The lowest ¹P° level of He, with all forces screened at κ = 0.15

Two electrons move in continuous space around a fixed nucleus of charge 2. In atomic units,
H = p₁²/2 + p₂²/2 − 2exp(−0.15r₁)/r₁ − 2exp(−0.15r₂)/r₂ + exp(−0.15r₁₂)/r₁₂.
The ¹P° sector has L = 1, odd parity and symmetry in the positions of 1 and 2. Its continuum starts at E∞, the screened 1s energy of He⁺. Enclose its lowest level E₁, relative to the binding energy B₁ = E∞ − E₁, taking the bound on E₂ from a homotopy.

Bounds and the final range are rounded outwards (lower ends down, upper ends up), but Ritz values along the path to the nearest. Gaps, shortfalls and margins come from the printed numbers, unless stated otherwise.

The start. Dropping exp(−0.15r₁₂)/r₁₂ leaves H(0), two electrons in −2exp(−0.15r)/r. Counting nodes in interval arithmetic gives −1.7161077 ≤ E∞ ≤ −1.7161076. Every other orbital lies above −0.26, and twice that exceeds E∞, so below E∞ one electron stays in 1s. Screening raises a level by between 0 and 0.3:
orbital | Coulomb | screened ≥ | Coulomb + 0.3
2p | −0.50000 | −0.24994 | −0.20000
3p | −0.22222 | −0.03172 | 0.07778
There is no 4p level below −0.0007.
Adding E∞, the lowest ¹P° levels of H(0) are at least −1.96605 (1s2p), −1.74783 (1s3p) and −1.71681 (all the rest).

The homotopy. H(t) = H(0) + t exp(−0.15r₁₂)/r₁₂ increases with t, so a lower bound on a level holds for all later t. Each step picks a t at which level j is still under the known bound ρ on level j + 1, and bounds level j by Temple's inequality, Eⱼ ≥ ⟨H⟩ − σ²/(ρ − ⟨H⟩), for a function of 120 terms with variance σ². It starts from H(0)'s level 3, and rounds each bound down:
t | known | ⟨H(t)⟩ | σ² | new
0.565 | E₃ ≥ −1.71681 | −1.717648 | 7.644e-7 | E₂ ≥ −1.71857
So the index falls from 3 to 2.

The lowest Ritz values along the path, in the homotopy's space of 120 terms, with – for those above E∞:
t | E₁ | E₂
0 | −1.96604 | −1.74782
0.25 | −1.88283 | −1.73010
0.5 | −1.81768 | −1.71934
0.75 | −1.76921 | –
1 | −1.73626 | –

Temple and Lehmann. Take the bound on E₂ as ρ = −1.71857. No level lies between E₁ and ρ, so (H − E₁)(H + 1.71857) ≥ 0. Any ψ with ⟨H⟩ < −1.71857 and variance σ² then gives E₁ ≥ ⟨H⟩ − σ²/(−1.71857 − ⟨H⟩). Temple's bound uses the lowest Rayleigh–Ritz function, and Lehmann's the function that maximizes the right-hand side, among
ψ = [w₂P(Ω) + w₁P(Ω − 2)] exp(−2r₁ − 0.65r₂) + w₂P(Ω − 2) exp(−3r₁ − 3r₂) + (1 ↔ 2),
where wⱼ = xⱼ + iyⱼ, and each P(n) is any polynomial of degree n in r₁, r₂, r₁₂ (absent for n < 0). The table gives the Ritz upper bound, that function's variance, the two lower bounds, and the gap from Lehmann to Ritz.
Ω | terms | Ritz | σ² | Temple | Lehmann | gap/B₁ | seconds
0 | 1 | −1.707 | 0.0288 | – | – | – | 0.03
1 | 4 | −1.731 | 0.00399 | −2.06 | −2.05 | 16 | 0.06
2 | 12 | −1.734 | 0.00225 | −1.88 | −1.797 | 3.1 | 0.2
3 | 28 | −1.7359 | 4.77e-4 | −1.764 | −1.747 | 0.55 | 0.4
4 | 55 | −1.73619 | 1.484e-4 | −1.7447 | −1.7378 | 0.080 | 0.8
5 | 96 | −1.73624 | 2.99e-5 | −1.7380 | −1.73642 | 0.0089 | 2
6 | 154 | −1.736256 | 8.12e-6 | −1.73672 | −1.736278 | 0.0011 | 5
Up to Ω = 0 the Ritz value exceeds −1.71857, so no lower bound is given. Interval arithmetic certifies −1.736278 ≤ E₁ ≤ −1.736256, and the upper bound gives the scale B₁ ≈ 0.02015.

A certificate of 8 terms:
ψ = (1 + 0.16r₂ + 0.3r₁₂ − 0.074r₁r₂ + 0.077r₁r₁₂ − 0.051r₁₂² + 0.012r₂³ + 0.0042r₂r₁₂²) w₂ exp(−2r₁ − 0.65r₂) + (1 ↔ 2)
has ⟨H⟩ ≈ −1.7352 and σ² ≈ 5.59e-4. Subtracting 5.59e-4/0.01663 gives E₁ ≥ −1.769, which is 1.6 B₁ short of the upper bound. Refitting without each term in turn, with unrounded coefficients, multiplies the shortfall by 4.2, 1.3, 2.6, 1.7, 1.7, 1.9, 3.7, 1.5.

Uncertified moments of three trial functions for E₁, where a cusp is the mean logarithmic slope of ψ at contact:
function | Ritz, Ω = 2 | Lehmann, Ω = 2 | Ritz, Ω = 6
⟨r₁⟩ = ⟨r₂⟩ | 3.279 | 3.304 | 3.611
⟨r₁₂⟩ | 5.864 | 5.914 | 6.523
⟨1/r₁₂⟩ | 0.2130 | 0.2056 | 0.2003
cusp in r₁ (Kato's value: −2) | −1.997 | −1.998 | −2.000

What the starting level buys:
start at t = 0 | steps in t | E₂ ≥ | margin over E₁'s upper bound, in B₁
E₂ ≥ −1.74783 | none | −1.74783 | too low
E₃ ≥ −1.71681 | 0.565 | −1.71857 | 0.88

What follows. One unit of energy is about 27.211 eV, and the approximate values come from the lower ends. The last 2 columns show how far each lower bound falls short of the best upper one, divided by that level's scale.
k | Bₖ | ≈ Bₖ in eV | H(0) | Lehmann
1 | 0.020148 to 0.020171 | 0.548 | 11 | 0.0011
Any second ¹P° level is bound by at most 0.0025.